Be³⁺ in a spherical cavity: hypervirial bounds

In atomic units, H = −½∇² − 4/r acts in the 3D continuum region r < 3, with ψ = 0 at r = 3. Use moments of the density to locate E, the lowest level with ℓ = 3, and its force on the wall at r = R = 3, meaning −∂E/∂R at fixed potential. Levels are counted within that sector.

Bounds, including intermediate ones, are rounded outwards (lower ones down, upper ones up). Gaps come from the printed numbers.

With r = 3x and e = 18E, u = r × (radial function) obeys −u″ + Qu = eu, where Q = 12/x² − 24/x. Let ∫u² dx = 1 and w = u′(1)². For g(0) = 0, the commutator with g∂ + ∂g gives ⟨Dg⟩ = g(1)w, where Dg = ½g‴ + 2(e − Q)g′ − Q′g. So
  g = x: w = 2e + 24⟨1/x⟩
  g = x²: w = 4e⟨x⟩ − 24⟨1/x⟩ + 72
  g = x³: w = 6e⟨x²⟩ − 45 + 120⟨x⟩
  g = x⁴: w = 8e⟨x³⟩ − 60⟨x⟩ + 168⟨x²⟩
  g = x⁵: w = 10e⟨x⁴⟩ − 66⟨x²⟩ + 216⟨x³⟩
  g = x⁶: w = 12e⟨x⁵⟩ − 60⟨x³⟩ + 264⟨x⁴⟩
  g = x⁷: w = 14e⟨x⁶⟩ − 39⟨x⁴⟩ + 312⟨x⁵⟩
  g = x⁸: w = 16e⟨x⁷⟩ + 360⟨x⁶⟩
If Dg > 0 inside and g(1) ≤ 0, the two sides have opposite signs, so no level has that e. Dg is linear in e, so checking two energies excludes all between. The windows below are placed knowing the levels, from local-energy bounds.

Removing the wall at r = 3 lowers every level, to the Coulomb level n = 3 + 1 = 4, so E ≥ −4²/(2·4²) = −0.5000. The search therefore starts at e = −9.

g = 2x − 5x² + 3x³ has g(1) = 0 and
  x·Dg = e(4x − 20x² + 18x³) + 168 − 495x + 360x².
At e = −9 that is 168 − 531x + 540x² − 162x³, which stays above 5.1 on 0 < x < 1, coming closest near x = 0.73.
At e = −3 that is 168 − 507x + 420x² − 54x³, which stays above 0.37 on 0 < x < 1, coming closest near x = 0.70.
This excludes −9 ≤ e ≤ −3.

g = x − 8x² + 32x³ − 59x⁴ + 48x⁵ − 14x⁶ has g(1) = 0 and
  x·Dg = e(2x − 32x² + 192x³ − 472x⁴ + 480x⁵ − 168x⁶) + 216 − 2016x + 7380x² − 13080x³ + 11208x⁴ − 3696x⁵.
At e = −3 that is 216 − 2022x + 7476x² − 13656x³ + 12624x⁴ − 5136x⁵ + 504x⁶, which stays above 1.8 on 0 < x < 1, coming closest near x = 0.37.
At e = 4 that is 216 − 2008x + 7252x² − 12312x³ + 9320x⁴ − 1776x⁵ − 672x⁶, which stays above 0.51 on 0 < x < 1, coming closest near x = 0.65.
This excludes −3 ≤ e ≤ 4.

g = 3x − 47x² + 324x³ − 1176x⁴ + 2343x⁵ − 2563x⁶ + 1442x⁷ − 326x⁸ has g(1) = 0 and
  x·Dg = e(6x − 188x² + 1944x³ − 9408x⁴ + 23430x⁵ − 30756x⁶ + 20188x⁷ − 5216x⁸) + 1200 − 17964x + 109440x² − 352206x³ + 659868x⁴ − 732870x⁵ + 449904x⁶ − 117360x⁷.
At e = 24 that is 1200 − 17820x + 104928x² − 305550x³ + 434076x⁴ − 170550x⁵ − 288240x⁶ + 367152x⁷ − 125184x⁸, which stays above 0.77 on 0 < x < 1, coming closest near x = 0.76.
At e = 34 that is 1200 − 17760x + 103048x² − 286110x³ + 339996x⁴ + 63750x⁵ − 595800x⁶ + 569032x⁷ − 177344x⁸, which stays above 1.2 on 0 < x < 1, coming closest near x = 0.82.
This excludes 24 ≤ e ≤ 34.

Local-energy bounds show that the lowest level is the only one between e = 4 and 24, with the next Δ ≈ 51.6 higher. For each degree of g, linear programs extend chains of excluded windows inwards from those two values until the steps become small, each aimed part of the way to the known level and checked exactly. On what is left, any g with g(1) = 1 puts w between the extremes of Dg.
degree | new windows | e ≥ | e ≤ | gap/Δ | w ≥ | w ≤ | seconds
4 | 0 | 4 | 24 | 0.39 | 45 | 91 | 0.06
6 | 3 | 6 | 24 | 0.35 | 51 | 90 | 0.1
8 | 11 | 10.0 | 12.5 | 0.048 | 59.0 | 64.5 | 0.3
10 | 12 | 11.05 | 11.29 | 0.0047 | 61.33 | 61.84 | 0.4
12 | 13 | 11.150 | 11.168 | 3.5e-4 | 61.540 | 61.579 | 0.6
14 | 14 | 11.1584 | 11.1603 | 3.7e-5 | 61.5579 | 61.5620 | 0.9
The best of these give 0.61991 ≤ E ≤ 0.62002, and the force w/(2R³) = w/54 lies between 1.139961 and 1.140038.

The eigenfunction has e ≈ 11.16, ⟨1/x⟩ ≈ 1.635, ⟨x⟩ ≈ 0.6452 and ⟨x²⟩ ≈ 0.4351 (uncertified), so the first relation reads w ≈ 22.32 + 39.24 ≈ 61.6.